Ising model on the hcp lattice, with J₁, J₁′, J₂, J₃ and J₄

The infinite hcp lattice consists of the integer points (x, y, z) with x − y ≡ 0 mod 3 for even z and x − y ≡ 1 mod 3 for odd z, with metric R² = x² + xy + y² + 2z². Each site has a spin σ = ±1, and H = Σ J σᵢσⱼ, counting each pair once, with couplings labelled by symmetry class.

class | R² | example | pairs per site
1 | 3 | (0,0,0) to (1,1,0), Δz = 0 | 3
1′ | 3 | (0,0,0) to (1,0,1), Δz = ±1 | 3
2 | 6 | (0,0,0) to (0,2,1) | 3
3 | 8 | (0,0,0) to (0,0,2) | 1
4 | 9 | (0,0,0) to (2,1,1), Δz = ±1 | 6

Bound the ground-state energy per site, E₀, for (J₁, J₁′, J₂, J₃, J₄) = (10, −7, −4, 3, −1), (5, −3, −2, 1, −2), (−6, 3, 2, 2, −3) and (20, 3, 9, 12, 2).

With spatial averages C = ⟨σᵢσⱼ⟩, the energy per site is E = 3J₁C₁ + 3J₁′C₁′ + 3J₂C₂ + J₃C₃ + 6J₄C₄. An inequality that holds in every state of a small cluster can be averaged over all the cluster's symmetry images. That makes it a linear constraint on these moments in any configuration, periodic or not. Below, a, b, c, … are the values on a cluster's sites, in order, and brackets give the classes of their pairs. Each step adds a constraint that the last optimum violates, and minimizes E again. The steps were picked from a wider search, with the final certificate known.

For (10, −7, −4, 3, −1), E = 30C₁ − 21C₁′ − 12C₂ + 3C₃ − 6C₄. Term by term, E ≥ −72 at the moments (C₁, C₁′, C₂, C₃, C₄) = (−1, 1, 1, −1, 1).
On the right triangle a (0,0,0), b (1,1,0), c (0,2,1) [ab in class 1; bc in 1′; ac in 2], ⟨(a+b−c)²⟩ = 3 + 2C₁ − 2C₁′ − 2C₂ ≥ 1, as the sum is odd, so L₁ = 1 + C₁ − C₁′ − C₂ ≥ 0. It was −2 at the last optimum; now linear programming gives E ≥ −48 at (−1, 1, −1, −1, 1).
On the equilateral triangle a (0,0,0), b (1,1,0), c (−1,2,0) [all pairs in class 1], (a+b+c)² ≥ 1 gives L₂ = 1 + 3C₁ ≥ 0. It was −2; now E ≥ −36 at (−1/3, 1, −1/3, −1, 1).
On (0,0,0), (1,1,0), (1,0,1) [ab in 1; ac, bc in 1′], (a+b−c)² ≥ 1 gives L₃ = 1 + C₁ − 2C₁′ ≥ 0. It was −4/3; now E ≥ −30 at (−1/3, 1/3, 1/3, −1, 1).
On (0,0,0), (−1,2,0), (2,1,1) [ab in 1; ac, bc in 4], (a+b−c)² ≥ 1 gives L₄ = 1 + C₁ − 2C₄ ≥ 0. It was −4/3; now E ≥ −26 at (−1/3, 1/3, 1/3, −1, 1/3).
On (0,0,0), (0,2,1), (0,0,2) [ab, bc in 2; ac in 3], (a−b+c)² ≥ 1 gives L₅ = 1 − 2C₂ + C₃ ≥ 0. It was −2/3; now E ≥ −24 at (−1/3, 1/3, 1/3, −1/3, 1/3).
On a (0,0,0), b (1,1,0), c (1,0,1), d (2,1,1), e (0,2,1) [ab, cd, ce, de in 1; ac, bc, bd, be in 1′; ae in 2; ad in 4], ⟨(c+d+e−a−b)²⟩ = 5 + 8C₁ − 8C₁′ − 2C₂ − 2C₄ ≥ 1, so L₆ = 2 + 4C₁ − 4C₁′ − C₂ − C₄ ≥ 0. It was −4/3; now E ≥ −52/3 at (−1/3, −1/9, 7/9, 5/9, 1/3).
On a (2,−1,0), b (0,0,0), c (1,1,0), d (2,1,1), e (0,2,1) [ab, ac, bc, de in 1; cd, ce in 1′; ad, be in 2; ae, bd in 4], ⟨(a+b+c−d−e)²⟩ = 5 + 8C₁ − 4C₁′ − 4C₂ − 4C₄ ≥ 1, so L₇ = 1 + 2C₁ − C₁′ − C₂ − C₄ ≥ 0. It was −2/3; now E ≥ −50/3 at (−1/3, 1/9, 5/9, 1/9, −1/3).
On a (0,0,0), b (1,0,1), c (−1,1,1), d (0,2,1), e (0,0,2) [bc, bd, cd in 1; ab, ac, be, ce in 1′; ad, de in 2; ae in 3], ⟨(b+c+d−a−e)²⟩ = 5 + 6C₁ − 8C₁′ − 4C₂ + 2C₃ ≥ 1, so L₈ = 2 + 3C₁ − 4C₁′ − 2C₂ + C₃ ≥ 0. It was −4/9; now E ≥ −46/3 at (−1/3, 1/9, 5/9, 5/9, −1/3).
The certificate is E + 46/3 = (7/3)L₂ + L₆ + 5L₇ + 3L₈, in which no term is negative. From above, a search of periodic cells suggests σ = −1 only where x + z ≡ 0 mod 3 (6-site cell). Per cell 12 of 18, 8 of 18, 8 of 18, 4 of 6 and 16 of 36 pairs are antiparallel, and the moments are (−1/3, 1/9, 1/9, −1/3, 1/9), so E₀ = −46/3.
Relative to the ordering energy (a uniformly random configuration’s energy minus this one’s), 46/3, the gap went 370%, 213%, 135%, 96%, 70%, 57%, 13%, 8.7%, 0, and dropping one constraint reopens it to 30% (L₂), 4.3% (L₆), 13% (L₇) or 8.7% (L₈). The simpler choice of σ = −1 only where 2x + 2y + z ≡ 0, 3 mod 4 (4-site cell) has moments (−1/3, 0, 0, −1, 0), so the certificate's nonzero terms are L₆ = 2/3 and L₇ = 1/3, and it lies 2/3 + 5·(1/3) = 7/3 above the lower bound.

For (5, −3, −2, 1, −2), E = 15C₁ − 9C₁′ − 6C₂ + C₃ − 12C₄. With L₁ to L₈, E ≥ −11 at (1, 1, 1, 1, 1).
The certificate is E + 11 = (21/5)L₄ + L₅ + (9/5)L₆ + (9/5)L₇ + (2/5)(1 − C₂). Take σ = +1 everywhere. Per cell 0 of 6, 0 of 6, 0 of 6, 0 of 2 and 0 of 12 pairs are antiparallel, which matches the optimum, so E₀ = −11.
Relative to the ordering energy, 11, dropping one constraint reopens the gap to 30% (L₄) or 10% (L₇). Dropping just L₅ or L₆ costs nothing. For general couplings the multipliers are (−9J₁ − 6J₁′ − 24J₄)/5 on L₄, J₃ on L₅, (−6J₁ − 9J₁′ − 6J₄)/5 on L₆, (24J₁ + 21J₁′ + 24J₄)/5 on L₇ and (−18J₁ − 12J₁′ − 15J₂ − 10J₃ − 18J₄)/5 on (1 − C₂). Varying J₁′ alone, the proof holds for −24/7 ≤ J₁′ ≤ −17/6.

For (−6, 3, 2, 2, −3), E = −18C₁ + 9C₁′ + 6C₂ + 2C₃ − 18C₄. With L₁ to L₈, E ≥ −53 at (1, −1, −1, −1, 1).
On (0,0,0), (1,1,0), (0,−1,1) [ab in 1; ac in 1′; bc in 4], (a−b+c)² ≥ 1 gives L₉ = 1 − C₁ + C₁′ − C₄ ≥ 0. It was −2; now E ≥ −35 at (1, 1, −1, −1, 1).
On (0,0,0), (2,1,1), (0,2,1) [bc in 1; ac in 2; ab in 4], (a−b+c)² ≥ 1 gives L₁₀ = 1 − C₁ + C₂ − C₄ ≥ 0. It was −2; now E ≥ −20 at (1, 0, 0, −1, 0).
The certificate is E + 20 = (3/2)L₅ + 9L₉ + 9L₁₀ + (1/2)(1 + C₃). Take σ = −1 only where z ≡ 0, 1 mod 4 (4-site cell). Per cell 0 of 12, 6 of 12, 6 of 12, 4 of 4 and 12 of 24 pairs are antiparallel, which matches the optimum, so E₀ = −20.
Relative to the ordering energy, 20, the gap went 165%, 75%, 0, and dropping one constraint reopens it to 10% (L₅), 85% (L₉) or 75% (L₁₀). The simpler choice of σ = +1 everywhere has moments (1, 1, 1, 1, 1), so the certificate's nonzero term is 1 + C₃ = 2, and it lies (1/2)·2 = 1 above the lower bound.

For (20, 3, 9, 12, 2), E = 60C₁ + 9C₁′ + 27C₂ + 12C₃ + 12C₄. With L₁ to L₁₀, E ≥ −80 at (−1/3, −1, −1, −1, −1).
On the sites of L₅, (a+b+c)² ≥ 1 gives L₁₁ = 1 + 2C₂ + C₃ ≥ 0. It was −2; now E ≥ −56 at (−1/3, −1, −1, 1, −1).
On the sites of L₁₀, (a+b+c)² ≥ 1 gives L₁₂ = 1 + C₁ + C₂ + C₄ ≥ 0. It was −4/3; now E ≥ −49 at (−1/3, −1, 0, −1, −2/3).
On (0,0,0), (1,0,1), (0,0,2) [ab, bc in 1′; ac in 3], (a+b+c)² ≥ 1 gives L₁₃ = 1 + 2C₁′ + C₃ ≥ 0. It was −2; now E ≥ −40 at (−1/3, −1, −1, 1, 1/3).
On a (0,0,0), b (1,0,1), c (2,1,1), d (0,2,1), e (0,0,2) [bc, bd, cd in 1; ab, be in 1′; ad, de in 2; ae in 3; ac, ce in 4], ⟨(a+b+c+d+e)²⟩ = 5 + 6C₁ + 4C₁′ + 4C₂ + 2C₃ + 4C₄ ≥ 1, so L₁₄ = 2 + 3C₁ + 2C₁′ + 2C₂ + C₃ + 2C₄ ≥ 0. It was −4/3; now E ≥ −34 at (−1/3, −1/3, −1, 1, 1/3).
On a (1,0,−1), b (1,−2,0), c (2,−1,0), d (0,0,0), e (3,0,0), f (1,1,0), g (−1,2,0), k (1,0,1), add these lines, whose means follow the arrows:
  bc + bd + cd + ce + cf + df + dg + ef + fg → 9C₁
  ac + ad + af + ck + dk + fk → 6C₁′
  ab + ae + ag + bk + ek + gk → 6C₂
  2ak → 2C₃
Over 2⁸ states the least sum is −5, so L₁₅ = 5 + 9C₁ + 6C₁′ + 6C₂ + 2C₃ ≥ 0. It was −4, but (−1/3, 1/6, −1/2, 0, −1/6) still reaches −34.
On a (2,−1,0), b (0,0,0), c (1,1,0), d (1,0,1), e (2,1,1), f (0,2,1), g (2,−1,2), k (0,0,2), add:
  2(ef + gk) + ab + de + df → 7C₁
  ad + bd + dg + dk − (ce + cf) → 2C₁′
  2(eg + fk) + ae + bf → 6C₂
  ag + bk → 2C₃
  2(ek + fg) + af + be → 6C₄
  ak + bg − (cg + ck) → 0, in a further class 5, with R² = 11
Over 2⁸ states the least sum is −5, so L₁₆ = 5 + 7C₁ + 2C₁′ + 6C₂ + 2C₃ + 6C₄ ≥ 0. It was −1; now E ≥ −164/5 at (−1/3, 1/15, −1/5, −3/5, −1/15).
The certificate is E + 164/5 = (139/10)L₂ + (33/5)L₁₁ + (12/5)L₁₄ + (3/10)L₁₅ + (6/5)L₁₆. Take σ = −1 only where 2x − z ≡ 0, 1, 3, 4, 7 mod 10 (10-site cell). Per cell 20 of 30, 14 of 30, 18 of 30, 8 of 10 and 32 of 60 pairs are antiparallel, which matches the optimum, so E₀ = −164/5.
Relative to the ordering energy, 164/5, the gap went 144%, 71%, 49%, 22%, 3.7%, 3.7%, 0, and dropping one constraint reopens it to 8.1% (L₂), 6.3% (L₁₁), 1.6% (L₁₄), 3.7% (L₁₅) or 3.7% (L₁₆). For general couplings the multipliers are (10J₁ − 11J₁′ − 12J₂ + 8J₃ − 8J₄)/10 on L₂, (12J₃ − 9J₁′ − 3J₂ − 12J₄)/10 on L₁₁, (9J₁′ − 27J₂ + 18J₃ + 12J₄)/10 on L₁₄, (3J₁′ + 6J₂ − 4J₃ − 6J₄)/10 on L₁₅ and (9J₂ + 6J₄ − 3J₁′ − 6J₃)/10 on L₁₆. Varying J₄ alone, the proof holds for 0 ≤ J₄ ≤ 5/2. Below 0 the structure is beaten by σ = −1 only where x + y + z ≡ 0 mod 2 (4-site cell), with moments (−1/3, 1/3, −1, 1, 1/3).

The searches whose results were kept took 1 s.